Lattice gas on the cation lattice of the Th₃P₄ structure type, with V₁, V₂, V₃, V₄ and V₅

The infinite cation lattice of the Th₃P₄ structure type has sites (1,0,−2), (−2,1,0), (2,3,0), (0,−2,1), (3,0,2), (0,2,3), repeated with periods (4,4,4), (4,−4,4) and (−4,4,4), with metric R² = x² + y² + z². Each site has an occupation n = 0 or 1, and H = Σ V nᵢnⱼ, counting each pair once, with couplings labelled by symmetry class.

class | R² | example | pairs per site
1 | 14 | (−2,1,0) to (0,−2,1) | 4
2 | 20 | (−2,1,0) to (2,3,0) | 2
3 | 30 | (−2,1,0) to (3,0,2) | 4
4 | 46 | (6,1,0) to (0,−2,1) | 4
5 | 48 | (1,0,−2) to (−3,4,2) | 4

Bound the least energy per site E₀ at each density θ from 0 to 1/2, for (V₁, V₂, V₃, V₄, V₅) = (3, −2, −1, 1, −1) and (4, 1, 2, 1, −1).

With spatial averages θ = ⟨n⟩ and P = ⟨nᵢnⱼ⟩, the energy per site is E = 4V₁P₁ + 2V₂P₂ + 4V₃P₃ + 4V₄P₄ + 4V₅P₅. An inequality that holds in every state of a small cluster can be averaged over all the cluster's symmetry images. That makes it a linear constraint on these moments in any configuration, periodic or not. Below, a, b, c, … are the values on a cluster's sites, in order, and brackets give the classes of their pairs. Coexisting domains of two structures attain the chord between their points (θ, E). Kanamori's method proves a chord to be E₀ by writing E minus the chord as a sum of nonnegative terms.

For (3, −2, −1, 1, −1), E = 12P₁ − 4P₂ − 4P₃ + 4P₄ − 4P₅. A search of periodic cells suggests these structures, with moments (θ, P₁, P₂, P₃, P₄, P₅):
I: the empty lattice; (0, 0, 0, 0, 0, 0); E = 0
II: particles only where y ≡ 1 mod 2 (6-site cell, space group I-42d); (1/3, 0, 1/3, 0, 0, 1/3); E = −8/3
III: vacancies only where x ≡ 1 mod 2 (6-site cell, space group I-42d); (2/3, 1/3, 2/3, 1/3, 1/3, 2/3); E = −4/3

On the pair a (−2,1,0), b (2,3,0) [in class 2], L₁ = ⟨b(1−a)⟩ = θ − P₂ ≥ 0.
On the triangle a (−1,4,−2), b (−2,1,0), c (3,0,2) [ab in class 1; bc in 3; ac in 5], the integer N = a+b−c has ⟨N⟩ = θ and ⟨N²⟩ = 3θ + 2P₁ − 2P₃ − 2P₅, so N(N−1) ≥ 0 gives L₂ = θ + P₁ − P₃ − P₅ ≥ 0.
Chord I–II is exact, as E + 8θ = 4L₁ + 4L₂ + 8P₁ + 4P₄ ≥ 0.
On (6,1,0), (0,−2,1), (3,0,2) [ac, bc in 1; ab in 4], (a+b+c−1)(a+b+c−2) ≥ 0 gives L₃ = 1 − 3θ + 2P₁ + P₄ ≥ 0.
Chord II–III is exact, as E − (4θ − 4) = 4L₁ + 4L₂ + 4L₃ ≥ 0.

So at chemical potential μ the ground state has θ = 1/3 for −8 < μ < 4. A linear program at fixed θ also bounds E₀, starting from the range that the one-site moment leaves each term alone (Fréchet's inequalities). The table gives its bound at the θ of II as larger clusters are admitted, and the gap there, relative to the 28/9 by which II beats a random arrangement with the same θ, which has E = 4/9.

θ | 1/3 | gap
each term alone (Fréchet) | −4 | 43%
plus L on ≤ 3 sites | −8/3 | 0

For (4, 1, 2, 1, −1), E = 16P₁ + 2P₂ + 8P₃ + 4P₄ − 4P₅. The candidates are:
I: θ = 0, E = 0
IV: particles only where z ≡ 3 mod 4 (6-site cell, space group I-4); (1/6, 0, 0, 0, 0, 1/6); E = −2/3
II: θ = 1/3, E = −2/3
V: particles only where y ≡ 0, 3 mod 4 (6-site cell, space group C2); (1/2, 1/6, 1/3, 1/6, 1/6, 1/2); E = 10/3

Chord I–IV is exact, as E + 4θ = 4L₂ + 12P₁ + 2P₂ + 12P₃ + 4P₄ ≥ 0.
On a (1,0,−2), b (−2,1,0), c (2,3,0), d (0,−2,1), e (3,0,2), f (0,2,3), add these lines, whose means follow the arrows:
  −(a + b + c + d + e + f) → −6θ
  ab + ac + ad + bd + bf + ce + cf + de + ef → 9P₁
  ae + bc + df → 3P₂
  af + be + cd → 3P₃
Over 2⁶ states the least sum is −1, so L₄ = 1 − 6θ + 9P₁ + 3P₂ + 3P₃ ≥ 0.
Chord IV–II is exact, as E + 2/3 = 4L₂ + (2/3)L₄ + 6P₁ + 10P₃ + 4P₄ ≥ 0.
On (1,0,−2), (−3,4,2) [in class 5], L₅ = ⟨a(1−b)⟩ = θ − P₅ ≥ 0.
On (−2,1,0), (0,6,1), (3,0,2) [ab, ac in 3; bc in 4], (a+b+c−1)(a+b+c−2) ≥ 0 gives L₆ = 1 − 3θ + 2P₃ + P₄ ≥ 0.
On (1,0,−2), (−2,1,0), (0,−2,1) [all pairs in class 1], (a+b+c−1)(a+b+c−2) ≥ 0 gives L₇ = 1 − 3θ + 3P₁ ≥ 0.
On a (1,0,−2), b (4,−2,−1), c (−2,1,0), d (2,3,0), e (0,−2,1), f (3,0,2), add:
  −2(a + b + c + d + e + f) → −12θ
  ab + ac + ad + ae + bf + ce + df + ef → 8P₁
  af + be + cd → 3P₂
  bd + cf + de → 3P₃
  bc → P₄
Over 2⁶ states the least sum is −3, so L₈ = 3 − 12θ + 8P₁ + 3P₂ + 3P₃ + P₄ ≥ 0.
Chord II–V is exact, as E − (24θ − 26/3) = (1/3)L₃ + 4L₅ + 3L₆ + (10/3)L₇ + (2/3)L₈ ≥ 0.
So θ = 1/6 for −4 < μ < 0 and θ = 1/3 for 0 < μ < 24.

The searches whose results were kept took 0.2 s, with candidate clusters and inequalities already listed.